Power iteration with two-sided bounds for the Bose–Hubbard model on two triangles that share a side

The bonds ⟨ij⟩ are 1–2, 1–3, 2–3, 2–4, 3–4. N bosons have H = −Σ t(bᵢ†bⱼ + bⱼ†bᵢ) + Σ U nᵢ(nᵢ − 1)/2. Enclose the lowest eigenvalue E₀ for
  (a) N = 3; t = 2 on 2–3 and 1 elsewhere; U = 1
  (b) N = 3; t = 2; U = 1
  (c) N = 3; t = 2; U = 3

Bounds are rounded outwards (lower ones down, upper ones up). Percentages come from the rounded numbers as printed.

(a) Use the symmetric wavefunction ψ of the N positions, labelled by the sites' occupations. A hop from a site with n bosons then carries a factor n. No off-diagonal element is positive, so by Perron–Frobenius some ground state is nonnegative and has every symmetry. Up to the site permutations (1 4) and (2 3), the amplitudes (with their weights) are ψ₁ on 3000 (2), ψ₂ on 2100 (12), ψ₃ on 2001 (6), ψ₄ on 1200 (12), ψ₅ on 1110 (12), ψ₆ on 1101 (12), ψ₇ on 0300 (2), ψ₈ on 0210 (6). The weight w counts the configurations that share an amplitude, times N!/Π nᵢ!. H is symmetric for the squared norm Σ wψ², and ⟨H⟩ = Σ wψ(Hψ)/Σ wψ². On the amplitudes, H acts as
  (Hψ)₁ = 3ψ₁ − 6ψ₂
  (Hψ)₂ = −ψ₁ − ψ₂ − ψ₃ − 2ψ₄ − 2ψ₅
  (Hψ)₃ = −2ψ₂ + ψ₃ − 4ψ₆
  (Hψ)₄ = −2ψ₂ + ψ₄ − 4ψ₅ − 2ψ₆ − ψ₇ − ψ₈
  (Hψ)₅ = −2ψ₂ − 4ψ₄ − 2ψ₆ − 2ψ₈
  (Hψ)₆ = −2ψ₃ − 2ψ₄ − 2ψ₅ − 2ψ₆
  (Hψ)₇ = −6ψ₄ + 3ψ₇ − 6ψ₈
  (Hψ)₈ = −2ψ₄ − 4ψ₅ − 2ψ₇ − 3ψ₈

For any positive ψ, E₀ lies between the least and the greatest ratio Hψ/ψ (Collatz–Wielandt), taken entry by entry. A well-chosen constant minus H amplifies the ground state. Apply 1 − H repeatedly, removing common factors. Each row gives valid bounds, rounded outwards, with the first entry that sets each, and the best are kept:
ψ | Hψ | least ratio | greatest ratio
(1, 1, 1, 1, 1, 1, 1, 1) | (−3, −7, −5, −9, −10, −8, −9, −11) | −11.0000 (ψ₈) | −3.0000 (ψ₁)
(4, 8, 6, 10, 11, 9, 10, 12) | (−36, −60, −46, −90, −98, −72, −102, −120) | −10.2000 (ψ₇) | −7.5000 (ψ₂)
(40, 68, 52, 100, 109, 81, 112, 132) | (−288, −578, −408, −878, −962, −684, −1056, −1256) | −9.5152 (ψ₈) | −7.2000 (ψ₁)
The last ψ has ⟨H⟩ = (−23040 − 471648 − 127296 − 1053600 − 1258296 − 664848 − 236544 − 994752)/(3200 + 55488 + 16224 + 120000 + 142572 + 78732 + 25088 + 104544) ≤ −8.8486.

Hence −9.5152 ≤ E₀ ≤ −8.8486, a gap of 7.5% of the trial energy's depth below the best unsymmetrized configuration (at 0). Numerically (uncertified) E₀ ≈ −8.8870, so the lower bound has 94% of the slack.

(b) Now
  (Hψ)₁ = 3ψ₁ − 12ψ₂
  (Hψ)₂ = −2ψ₁ − ψ₂ − 2ψ₃ − 4ψ₄ − 4ψ₅
  (Hψ)₃ = −4ψ₂ + ψ₃ − 8ψ₆
  (Hψ)₄ = −4ψ₂ + ψ₄ − 4ψ₅ − 4ψ₆ − 2ψ₇ − 2ψ₈
  (Hψ)₅ = −4ψ₂ − 4ψ₄ − 4ψ₆ − 4ψ₈
  (Hψ)₆ = −4ψ₃ − 4ψ₄ − 4ψ₅ − 2ψ₆
  (Hψ)₇ = −12ψ₄ + 3ψ₇ − 6ψ₈
  (Hψ)₈ = −4ψ₄ − 8ψ₅ − 2ψ₇ − 3ψ₈

Apply −H repeatedly:
ψ | Hψ | least ratio | greatest ratio
(1, 1, 1, 1, 1, 1, 1, 1) | (−9, −13, −11, −15, −16, −14, −15, −17) | −17.0000 (ψ₈) | −9.0000 (ψ₁)
(9, 13, 11, 15, 16, 14, 15, 17) | (−129, −177, −153, −221, −236, −196, −237, −269) | −15.8236 (ψ₈) | −13.6153 (ψ₂)
(129, 177, 153, 221, 236, 196, 237, 269) | (−1737, −2569, −2123, −3227, −3452, −2832, −3555, −4053) | −15.0670 (ψ₈) | −13.4651 (ψ₁)
The last ψ has ⟨H⟩ = −41075160/2811624 ≤ −14.6090.

Hence −15.0670 ≤ E₀ ≤ −14.6090, a gap of 3.1% of the trial energy's depth below the best unsymmetrized configuration (at 0). Numerically E₀ ≈ −14.6181, so the lower bound has 98% of the slack.

(c) Now
  (Hψ)₁ = 9ψ₁ − 12ψ₂
  (Hψ)₂ = −2ψ₁ + ψ₂ − 2ψ₃ − 4ψ₄ − 4ψ₅
  (Hψ)₃ = −4ψ₂ + 3ψ₃ − 8ψ₆
  (Hψ)₄ = −4ψ₂ + 3ψ₄ − 4ψ₅ − 4ψ₆ − 2ψ₇ − 2ψ₈
  (Hψ)₅ = −4ψ₂ − 4ψ₄ − 4ψ₆ − 4ψ₈
  (Hψ)₆ = −4ψ₃ − 4ψ₄ − 4ψ₅ − 2ψ₆
  (Hψ)₇ = −12ψ₄ + 9ψ₇ − 6ψ₈
  (Hψ)₈ = −4ψ₄ − 8ψ₅ − 2ψ₇ − ψ₈

Apply 6 − H repeatedly:
ψ | Hψ | least ratio | greatest ratio
(1, 1, 1, 1, 1, 1, 1, 1) | (−3, −11, −9, −13, −16, −14, −9, −15) | −16.0000 (ψ₅) | −3.0000 (ψ₁)
(9, 17, 15, 19, 22, 20, 15, 21) | (−123, −195, −183, −251, −308, −264, −219, −303) | −14.6000 (ψ₇) | −11.4705 (ψ₂)
(177, 297, 273, 365, 440, 384, 309, 429) | (−1971, −3823, −3441, −4865, −5900, −5080, −4173, −6027) | −14.0490 (ψ₈) | −11.1355 (ψ₁)
The last ψ has ⟨H⟩ = −113921016/8554920 ≤ −13.3164.

Hence −14.0490 ≤ E₀ ≤ −13.3164, a gap of 5.5% of the trial energy's depth below the best unsymmetrized configuration (at 0). Numerically E₀ ≈ −13.3315, so the lower bound has 98% of the slack.